Bounds from concavity in the ionic Hubbard model on the ladder with decorated rungs at n = 1/2

Spin-½ electrons move on an infinite one-dimensional lattice with sites A, B, C, D, E and F in each cell. Each cell's bonds, with the far end's cell offset in brackets, are of three types:
  α (legs): A–D, C–F, D–A(1), F–C(1)
  β (rungs): A–B, B–C
  γ (rungs): D–E, E–F
Coordination numbers are 3 for A, C, D and F, and 2 for B and E.

  H = −Σ_bonds t T_ij + Σ_sites [U d_i + ε n_i],

with T_ij = Σ_σ (c†_iσ c_jσ + h.c.), n_i = n_i↑ + n_i↓ and d_i = n_i↑ n_i↓. Here t = 1 and U = 10; ε = −0.5 on A, C and E; ε = 0.5 on B, D and F. There are n = 1/2 electrons per site, or 3 per cell, and e is the ground-state energy per site. What do energy bounds at other values of U prove about w = ⟨∂H/∂U⟩ per site, in any ground state at U = 10?

Bounds on e and w are rounded outwards (lower ones down, upper ones up). Gaps come from the printed numbers.

Here w = (1/3)⟨d_i on A and C⟩ + (1/6)⟨d_i on B⟩ + (1/3)⟨d_i on D and F⟩ + (1/6)⟨d_i on E⟩, averaged over equivalent terms. The ground state at U = 10 is a trial state at any other U, so e(U) ≤ e(10) + (U − 10)w. A lower bound at a larger U therefore limits w from below, and one at a smaller U from above.

Lower bounds come from Anderson's argument. In a symmetry-averaged state equivalent terms have equal means, so one cell of H − μ Σ n_i has the same mean as any cluster operator h with the same total coefficient for each type of term. That mean is at least the lowest level of h over all particle numbers. The equivalent sites are A ~ C and D ~ F. The coefficients are optimized on the sites A0 B0 D0 E0, and then on A0 B0 C0 D0 E0 F0 A1 C1, there with T_ij and S_i·S_j allowed on further pairs (S_i the spin at i), in 6 s a point. Sites are named by position, so B1 is site B of cell 1. Upper bounds are from matrix-product states of bond dimension up to 56. The gap between the two is given relative to the energy that the upper bound gains over uncorrelated sites, filled at random so as to minimize just the on-site terms.

At U = 10, with sites numbered from 1 as listed, the coefficients on four sites, at μ = −1.48, round to
  h = −4 T_13 − 2 T_12 − 2 T_34 + 20 d_1 + 10 d_2 + 20 d_3 + 10 d_4 + 1.96 n_1 + 1.98 n_2 + 3.96 n_3 + 0.98 n_4.
With 0, 1, 2, … electrons the lowest levels are about 0.00, −2.228, −2.230, −0.17, 4.89, 16.14, 28.32, 50.43, 77.76. The proved minimum gives e ≥ [−2.2296 − 1.48 × 3]/6 ≥ −1.112.

At U = 20, the coefficients on four sites, at μ = −1.05, round to
  h = −4 T_13 − 2 T_12 − 2 T_34 + 40 d_1 + 20 d_2 + 40 d_3 + 20 d_4 + 1.1 n_1 + 1.55 n_2 + 3.1 n_3 + 0.55 n_4.
The levels are about 0.00, −3.00, −3.199, −1.33, 4.21, 24.90, 46.47, 86.22, 132.60. The proved minimum gives e ≥ [−3.1995 − 1.05 × 3]/6 ≥ −1.059.

The table's other lower bounds, including all those on 8 sites, come from separate certificates that are not shown. Unless stated otherwise, what follows uses the better lower bound in each row.
U | lower bound, 4 sites | lower bound, 8 sites | upper bound | uncorrelated sites | gap
0 | −1.389 | −1.171 | – | – | –
2.5 | −1.259 | −1.041 | – | – | –
5 | −1.185 | −0.972 | −0.875 | −0.250 | 16%
7.5 | −1.141 | −0.935 | – | – | –
10 | −1.112 | −0.913 | −0.832 | −0.250 | 14%
15 | −1.078 | −0.890 | – | – | –
20 | −1.059 | −0.878 | −0.808 | −0.250 | 13%
30 | −1.037 | −0.865 | – | – | –
40 | −1.026 | −0.859 | – | – | –

The chords from U = 10 are:
  to 0: w ≤ (−0.832 + 1.171)/10 ≤ 0.034
  to 2.5: w ≤ (−0.832 + 1.041)/7.5 ≤ 0.028
  to 5: w ≤ (−0.832 + 0.972)/5 ≤ 0.028
  to 7.5: w ≤ (−0.832 + 0.935)/2.5 ≤ 0.042
  to 15: w ≥ (−0.890 + 0.832)/5 ≥ −0.012
  to 20: w ≥ (−0.878 + 0.832)/10 ≥ −0.005
  to 30: w ≥ (−0.865 + 0.832)/20 ≥ −0.002
  to 40: w ≥ (−0.859 + 0.832)/30 ≥ −0.001
So −0.001 ≤ w ≤ 0.028, from U = 40 and 2.5. The trial state has 0.005 (uncertified). With four sites the range is −0.007 to 0.056. The short chord to 15 is not the best, and over so small a step the gap 0.081 amounts to 0.016 in w. The lower limit adds nothing to the obvious w ≥ 0.

At U = 5 the best chords go to 40 and 0: w ≥ (−0.859 + 0.875)/35 ≥ 0.000 and w ≤ (−0.875 + 1.171)/5 ≤ 0.060, against 0.015 in the trial state.
At U = 20 the best chords go to 40 and 7.5: w ≥ (−0.859 + 0.808)/20 ≥ −0.003 and w ≤ (−0.808 + 0.935)/12.5 ≤ 0.011, against 0.001 in the trial state.
These two ranges overlap, so they do not prove that w changes at all. Concavity also fills in the table: e(12.5) is at least the average of −0.913 and −0.890, so at least −0.902, and at most −0.832 + 2.5 × (0.028) ≤ −0.762.